Moment hierarchy for the spin-1/2 XXZ model on the J₁–J₂ square lattice, J = (1, 0.3), Δ = 0.5

Spins 1/2 with Pauli matrices X, Y, Z sit on the infinite J₁–J₂ square lattice. Its 2D cell has one site (A), and A(1,0) is A shifted by (1,0) cells. Each cell's four bonds form two symmetry classes:
class 1, J₁ = 1: A–A(1,0), A–A(0,1) (first neighbours, making a connected net)
class 2, J₂ = 0.3: A–A(1,1), A–A(1,−1) (second neighbours, making separate nets)
H = Σ J (XᵢXⱼ + YᵢYⱼ + Δ ZᵢZⱼ) counts each bond once, with Δ = 0.5. Bound the ground-state energy per site, e.

Bounds and proved ranges are rounded outwards (lower ends down, upper ends up). Gaps and percentages come from the printed numbers.

Let t₁, t₂ be the means of ⟨XX + YY⟩ over each class and z₁, z₂ those of ⟨ZZ⟩ over each class. Then e = 2t₁ + 0.6 t₂ + z₁ + 0.3 z₂. Averaged over spin rotations about z, a bond has ⟨XX⟩ = ⟨YY⟩ = t/2. Squares give a first bound. Products are symmetrized, so that anticommuting strings cancel, and a string outside H is bounded by ±1.
Call A site 0 and A(1,0), A(−1,0), A(0,1), A(0,−1), A(1,1), A(1,−1), A(−1,1), A(−1,−1) sites 1 to 8, with T₁ = X₀X₁+X₀X₂+X₀X₃+X₀X₄+Y₀Y₁+Y₀Y₂+Y₀Y₃+Y₀Y₄, T₂ = X₀X₅+X₀X₆+X₀X₇+X₀X₈+Y₀Y₅+Y₀Y₆+Y₀Y₇+Y₀Y₈, T₃ = Z₀Z₁+Z₀Z₂+Z₀Z₃+Z₀Z₄ and T₄ = Z₀Z₅+Z₀Z₆+Z₀Z₇+Z₀Z₈. For V = 4.86 + T₁ + 0.06 T₂ + 0.64 T₃ + 0.05 T₄,
  0 ≤ V² = 23.6196 + 9.72 T₁ + 0.5832 T₂ + 6.2208 T₃ + 0.486 T₄ + T₁² + 0.12 T₁T₂ + 1.28 T₁T₃ + 0.1 T₁T₄ + 0.0036 T₂² + 0.0768 T₂T₃ + 0.006 T₂T₄ + 0.4096 T₃² + 0.064 T₃T₄ + 0.0025 T₄².
On average T₁ = 4t₁, T₂ = 4t₂, T₃ = 4z₁, T₄ = 4z₂, T₁² ≤ 16 + 8t₂ − 8z₁, T₁T₂ ≤ 16 + 8t₁, T₁T₃ = −4t₁, T₁T₄ = 0, T₂² ≤ 32 − 8z₂, T₂T₃ = 0, T₂T₄ = −4t₂, T₃² ≤ 8 + 8z₂, T₃T₄ ≤ 8 + 8z₁ and T₄² ≤ 16, so 34.72 t₁ + 10.3088 t₂ + 17.3952 z₁ + 5.192 z₂ ≥ −45.4836.
Multiplying by 0.0576 gives e ≥ −2.61986 + R, with the remainder R = 0.00013 t₁ + 0.00622 t₂ − 0.00197 z₁ + 0.00095 z₂ (rounded away from zero). Since t₁ ≥ −2, t₂ ≥ −2, z₁ ≤ 1 and z₂ ≥ −1, R ≥ −0.01562. So e ≥ −2.6355.

Any state bounds e from above. These repeat a unit along the given cell vectors, perhaps with commuting or disjoint gates on top, so that interval arithmetic can evaluate them on the infinite lattice.
optimized unit | repeated by | e ≤
two unentangled spins | (1,1) (1,−1) | −1.4 + 10⁻⁶
two spins with 8 commuting gates exp(−iθSᶻSᶻ), one a bond, in local axes | (1,1) (1,−1) | −1.8201
one 16-site cluster | (4,0) (0,4) | −1.7997
one 16-site cluster joined by three 4-site gates | (4,0) (0,4) | −1.8917

The matrix ⟨P†Q⟩ over any list of operators is positive semidefinite in every state. A ground state averaged over symmetries keeps its energy, so entries can be equated under translations and 8 point operations, and many vanish or coincide by spin symmetries and time reversal. Optimizing over the remaining entries, or moments, is a semidefinite program, whose dual certificate is verified in interval arithmetic. The list is centred on A, with 1 included, and reach is the sum of an operator's sites' distances from the centre, in bonds. For example, with A, A(1,0), A(1,1), A(−1,0) as sites 0 to 3, the matrix's real part includes
P \ Q | X₀ | X₁ | X₂ | iZ₀Y₂ | iZ₀Y₃
X₀ | 1 | (1/2)t₁ | (1/2)t₂ | (1/2)t₂ | (1/2)t₁
X₁ | (1/2)t₁ | 1 | (1/2)t₁ | 0 | 0
X₂ | (1/2)t₂ | (1/2)t₁ | 1 | −z₂ | 0
iZ₀Y₂ | (1/2)t₂ | 0 | −z₂ | 1 | ⟨Y₂Y₃⟩
iZ₀Y₃ | (1/2)t₁ | 0 | 0 | ⟨Y₂Y₃⟩ | 1

rung | operators added (how many) | moments | e ≥ | relative gap to −1.8917 | uncertified t₁, t₂, z₁, z₂ | seconds
1 | X, Y, Z to reach 1 (27); H's own bond strings to reach 1 (24) | 10 | −2.1366 | 13% | −1.12, 0.72, −0.35, 0.10 | <0.1
2 | X, Y, Z to reach 4 (243); H's own bond strings to reach 3 (156) | 322 | −2.1366 | 13% | −1.12, 0.72, −0.35, 0.10 | 0.7
3 | other Pauli strings on bonds to reach 3 (312) | 582 | −2.0117 | 6.3% | −1.03, 0.62, −0.34, 0.09 | 1
4 | products of spins two steps apart to reach 2 (288) | 1361 | −1.9991 | 5.7% | −1.02, 0.61, −0.34, 0.08 | 4
5 | X, Y, Z to reach 5 (363); H's own bond strings to reach 4 (216); three-spin products to reach 2 (756) | 4119 | −1.9690 | 4.1% | −1.02, 0.62, −0.34, 0.09 | 37
Three-spin products live on connected triples.

Starting from rung 4's −1.9991, each group of operators is either dropped or extended by one shell, and the extensions' gains were used to choose rung 5:
operators | e ≥ if dropped | next reach (how many) | moments | e ≥ if extended
X, Y, Z | −2.0365 | 5 (363) | 1403 | −1.9967
H's own bond strings | −1.9991 | 4 (216) | 1620 | −1.9990
other Pauli strings on bonds | −2.0335 | 4 (432) | 1663 | −1.9981
products of spins two steps apart | −2.0117 | 3 (648) | 2294 | −1.9989
three-spin products | absent | 2 (756) | 2670 | −1.9707
Dropping X, Y, Z costs most, 0.0374 or 35% of that rung's gap. Of the extensions that were run, that of three-spin products gains most, 0.0284 or 26% of that rung's gap.

Rung 5 raises the −2.6355 worked out above to −1.9690, with a separate certificate that isn't printed. So −1.9690 ≤ e ≤ −1.8917, which is 0.4917 to 0.5690 below the unentangled state's −1.4. Diagonalizing 16 sites with periods (4,0) (0,4) gives an uncertified −1.9826, which the lower bound rules out for the infinite lattice. Minimizing and maximizing a mean under rung 4 and e ≤ −1.8917 bounds it too.
symmetry-averaged mean | rung 5, uncertified | best trial state | proved range
t₁ | −1.016 | −1.021 | −1.116 to −0.801
t₂ | 0.619 | 0.708 | 0.184 to 0.915
z₁ | −0.336 | −0.297 | not run
z₂ | 0.088 | 0.076 | −0.103 to 0.361
XX on A–A(2,0) (2 steps) | 0.299 | not run | 0.021 to 0.452
XX on A–A(2,1) (2 steps) | −0.246 | not run | −0.424 to 0.052
XX on A–A(3,0) (3 steps) | −0.296 | not run | −0.490 to 0.187
XX on A–A(3,1) (3 steps) | 0.250 | not run | not run
XX on A–A(4,0) (4 steps) | 0.265 | not run | not run

At other values of Δ, rung 4 and a state with commuting gates, its repeating unit and angles chosen afresh for each row, give these bounds, beside the rung's uncertified means:
Δ | e ≥ | e ≤ | relative gap | t₁ | t₂ | z₁ | z₂ | XX on A–A(2,0)
−0.1 | −1.6657 | −1.5802 | 5.4% | −1.09 | 0.78 | −0.25 | 0.03 | 0.38
0.1 | −1.7670 | −1.6541 | 6.8% | −1.07 | 0.72 | −0.28 | 0.04 | 0.34
0.3 | −1.8783 | −1.7345 | 8.3% | −1.05 | 0.67 | −0.31 | 0.06 | 0.30
0.7 | −2.1296 | −1.9101 | 11% | −0.99 | 0.54 | −0.37 | 0.11 | 0.23
0.9 | −2.2711 | −2.0040 | 13% | −0.94 | 0.46 | −0.42 | 0.17 | 0.19
1.3 | −2.6074 | −2.3863 | 9.3% | −0.76 | 0.26 | −0.60 | 0.41 | 0.09